Exact dimer ground states of a spin-½ chain with one dimer per cell

Each cell n ∈ ℤ has spins aₙ and bₙ of length ½ (ħ = 1), in that order. With Tₙ = aₙ + bₙ,

H = D + λV, D = Σₙ 0.5 Tₙ², V = Σₙ [bₙ·Tₙ₊₁ + aₙ₊₁·Tₙ − aₙ₊₂·Tₙ].

Singlets on these dimers have energy 0. Bracket the range −λ₋ ≤ λ ≤ λ₊ in which no state is lower.

Bounds are rounded outwards (lower ones down, upper ones up). Percentages come from the printed bounds.

If C is a spin, or a sum of spins, outside a dimer of total spin T, and has length at most ℓ, then −r T²/2 ≤ C·T ≤ ℓ T²/2, with r = 1 for ℓ = ½ and ℓ + 1 otherwise, the triplet being the worst case. H ≥ 0 as long as each dimer's term in D pays for its terms in λV.

For λ > 0, the terms of V, grouped by dimer, obey (bₙ₋₁ + aₙ₊₁)·Tₙ − aₙ₊₂·Tₙ ≥ −(2 + 1/2) Tₙ²/2, so λ₊ ≥ 2/5. H is also the sum of the translates of

0.05 T₁² + 0.35 T₂² + 0.1 T₃² + λ[0.8 b₁·T₂ + 0.2 b₂·T₃ + 0.2 a₂·T₁ + 0.6 a₃·T₂ + 0.2 a₄·T₃ − 0.3 a₃·T₁ − 0.7 a₄·T₂],

which on a₁…a₄ first turns negative at |λ| = 0.4432 for total spin ½, 0.4799 for 3/2 and 0.9042 for 5/2 (and no sooner for any other), so λ₊ ≥ 0.443.

Any state with ⟨λV⟩ < 0 wins once |λ| > ⟨D⟩/|⟨V⟩|. Trial states that gained little or nothing are left out. As a product state that repeats every cell, couple b₁ with a₂ to a singlet, so that ⟨b₁·a₂⟩ = −3/4. Per cell this has ⟨D⟩ = 3/4 and ⟨V⟩ = −3/2, so λ₊ ≤ 1/2. Matrix-product states of bond dimension χ give λ₊ ≤ 0.9065/1.9224 ≤ 0.4716 (χ = 4) and 0.9026/1.9605 ≤ 0.4604 (χ = 8). The shares printed above for a₁…a₄ are rounded, so its optimized bound below is higher. Sharing each term among its copies in a cluster, equally or optimally, gives these lower bounds on λ₊:

best cluster tried of each length | equal shares | optimized | short of 0.4604 by | time
a₁…a₃ | 0.409 | 0.428 | 7.0% | 0.04 s
b₁…a₄ | 0.434 | 0.438 | 4.9% | 0.05 s
a₁…a₄ | 0.421 | 0.444 | 3.6% | 0.07 s
a₁…b₄ | 0.418 | 0.447 | 2.9% | 0.1 s
a₁…a₅ | 0.428 | 0.4524 | 1.7% | 0.2 s
a₁…b₅ | 0.424 | 0.4534 | 1.5% | 0.5 s
a₁…a₆ | 0.432 | 0.4560 | 0.96% | 1 s
a₁…b₆ | 0.427 | 0.4561 | 0.93% | 4 s

So 0.4561 ≤ λ₊ ≤ 0.4604. The lower bound comes from the row a₁…b₆, and the upper from the state with χ = 8, by separate certificates that are not printed.

For λ < 0, the terms of −V, grouped by dimer, obey aₙ₊₂·Tₙ − (bₙ₋₁ + aₙ₊₁)·Tₙ ≥ −(1 + 1) Tₙ²/2, so λ₋ ≥ 1/2. H is also the sum of the translates of

0.15 T₁² + 0.24 T₂² + 0.11 T₃² + λ[0.56 b₁·T₂ + 0.44 b₂·T₃ + 0.44 a₂·T₁ + 0.36 a₃·T₂ + 0.2 a₄·T₃ − 0.46 a₃·T₁ − 0.54 a₄·T₂],

which on a₁…a₄ first turns negative at |λ| = 0.6209 for total spin ½, 0.6303 for 3/2, 0.9738 for 5/2 and 2.0000 for 7/2, so λ₋ ≥ 0.62.

As a product state that repeats every cell, couple b₁ with a₃ to a singlet, so that ⟨b₁·a₃⟩ = −3/4. Per cell this has ⟨D⟩ = 3/4 and ⟨V⟩ = 3/4, so λ₋ ≤ 1. The best state of a finite run, with singlets elsewhere, gives λ₋ ≤ 0.9657 on a₁…b₄ (total spin 1), 0.8927 on a₁…b₅ (1) and 0.8313 on a₁…b₆ (1). Matrix-product states give λ₋ ≤ 0.61750/0.80330 ≤ 0.7688 (χ = 4), 0.51089/0.69523 ≤ 0.7349 (χ = 8), 0.47076/0.64829 ≤ 0.7262 (χ = 16) and 0.48087/0.66415 ≤ 0.7241 (χ = 32). The shares printed above for a₁…a₄ are rounded, so its optimized bound below is higher. Clusters give these lower bounds on λ₋:

best cluster tried of each length | equal shares | optimized | short of 0.7241 by | time
a₁…a₃ | 0.470 | 0.582 | 20% | 0.02 s
a₁…b₃ | 0.462 | 0.596 | 18% | 0.03 s
a₁…a₄ | 0.512 | 0.623 | 14% | 0.04 s
a₁…b₄ | 0.572 | 0.627 | 13% | 0.06 s
a₁…a₅ | 0.558 | 0.649 | 10% | 0.1 s
a₁…b₅ | 0.601 | 0.656 | 9.4% | 0.3 s
a₁…a₆ | 0.581 | 0.671 | 7.3% | 1 s
a₁…b₆ | 0.609 | 0.675 | 6.8% | 5 s

So 0.675 ≤ λ₋ ≤ 0.7241. The lower bound comes from the row a₁…b₆, and the upper from the state with χ = 32, by separate certificates that are not printed.